A strict-correlation bound on the ground state of three electrons hopping on 10 sites of a honeycomb lattice

A finite lattice model has three spin-polarized electrons, at most one per site. Along two unit vectors at 60°, the sites are A (1,0), B (3,0), C (1,1), D (2,1), E (4,1), F (0,2), G (2,2), H (3,2), J (0,3), K (1,3):

  A   B
   C D   E
  F   G H
   J K

The Coulomb pair energy 60/r is rounded to w = 60, 35, 30, 23, 20, 17, 17 at squared distances r² = 1, 3, 4, 7, 9, 12, 13. A trap 18r² around D gives the rounded site energies v = A 54, B 18, C 18, D 0, E 72, F 54, G 18, H 54, J 72, K 54. With n_i counting the particles on site i, the Hamiltonian is Ĥ = T + Σ v_i n_i + W, where W is the total repulsion and T hops with amplitude −t = −5 along the bonds AC, BD, CD, CF, DG, EH, FJ, GH, GK, JK. E₀ is its lowest eigenvalue.

Bounds are rounded outwards (lower ones down, upper ones up). Gaps come from the printed numbers.

The pair energies are
   B  C  D  E  F  G  H  J  K
A 30 60 35 17 35 23 17 23 20
B    35 60 35 23 35 30 20 23
C       60 20 60 35 23 35 30
D          30 35 60 35 30 35
E             17 35 60 17 23
F                30 20 60 35
G                   60 35 60
H                      23 35
J                         60

Upper bounds. Without hopping, the best configuration (list of occupied sites) is BCG, with repulsion 35 + 35 + 35 = 105 and site energy 54, so E₀ ≤ 159. A trial vector from diagonalizing 120 states gives E₀ ≤ 152.11, with ⟨n⟩ = A 0.05, B 0.97, C 0.88, D 0.06, E 0.0008, F 0.05, G 0.88, H 0.05, J 0.001, K 0.05 (rounding makes them total 2.99). Gaps are relative to the 6.89 that hopping gains.

Lower bounds. For any potential u, Ĥ = (T + Σ (v_i + u_i) n_i) + (W − Σ u_i n_i). The first part describes free fermions, and is at least the sum of its lowest filled levels, which are rounded down here. The second is classical, and is at least its minimum over the 120 configurations.
1. Take u = 0. The filled levels sum to −3.58 + 16.65 + 17.42 = 30.49. The classical minimum is 57, at AEJ. So E₀ ≥ 87.49 (gap 938%).
2. Take u = −v, which leaves bare hopping. The filled levels sum to −11.43 − 7.68 − 6.42 = −25.53. The classical minimum is 105 + 54 = 159, at BCG. So E₀ ≥ 133.47 (gap 271%).
3. Take the mean field of the trial occupations, Σ_{j≠i} w_ij ⟨n_j⟩, rounded and shifted: u = (37, 0, 6, 100, 19, 37, 6, 37, 20, 37). The filled levels sum to 17.65 + 22.65 + 23.26 = 63.56. The classical minimum is 87 − 174 = −87, at ADH. So E₀ ≥ −23.44 (gap 2548%).
4. Maximize over u, which is Kohn–Sham theory with the strictly correlated functional, and round: u = (8, 36, 32, 65, 0, 11, 31, 8, 3, 11). The filled levels sum to 43.98 + 46.55 + 52.63 = 143.16. The classical minimum is 87 − 81 = 6, at ADH (tied with ADK, BCG, BDF, BDJ, BDK, DEF and DFH). So E₀ ≥ 149.16 (gap 43%).

Before u is rounded, mixtures of the free ground states and of the classical minima share one density, A 0.08, B 0.89, C 0.82, D 0.18, E 0.003, F 0.06, G 0.82, H 0.09, J 0.004, K 0.06 (uncertified; rounding makes them total 3.01). The determinant of the filled levels is itself a trial state, with energy at most 153.7. The gap of 2.95 has two sources: the trial vector lies 0.98 above step 4's sum of levels and 1.97 above its classical minimum. Eight of the vector's likeliest configurations are
configuration | repulsion W | Σu | W − Σu above its minimum | probability
BCG | 35 + 35 + 35 = 105 | 99 | 0 | 0.758
BCH | 35 + 30 + 23 = 88 | 76 | 6 | 0.043
BFG | 23 + 35 + 30 = 88 | 78 | 4 | 0.042
BCK | 35 + 23 + 30 = 88 | 79 | 3 | 0.042
ABG | 30 + 23 + 35 = 88 | 75 | 7 | 0.041
CDG | 60 + 35 + 60 = 155 | 128 | 21 | 0.018
BDG | 60 + 35 + 60 = 155 | 132 | 17 | 0.015
BCD | 35 + 60 + 60 = 155 | 133 | 16 | 0.015

Changing the hopping, with u optimized anew and each gap relative to that hopping's gain:
t | E₀ ≥, with u = 0 | E₀ ≥, best u | E₀ ≤ | gap
1 | 92.7 | 158.499 | 158.698 | 66%
3 | 90.8 | 154.94 | 156.37 | 54%
5 | 87.4 | 149.16 | 152.11 | 43%
10 | 74.6 | 130.34 | 136.29 | 26%
30 | −3.4 | 39.71 | 50.35 | 9.8%
100 | −344.3 | −307.22 | −295.27 | 2.6%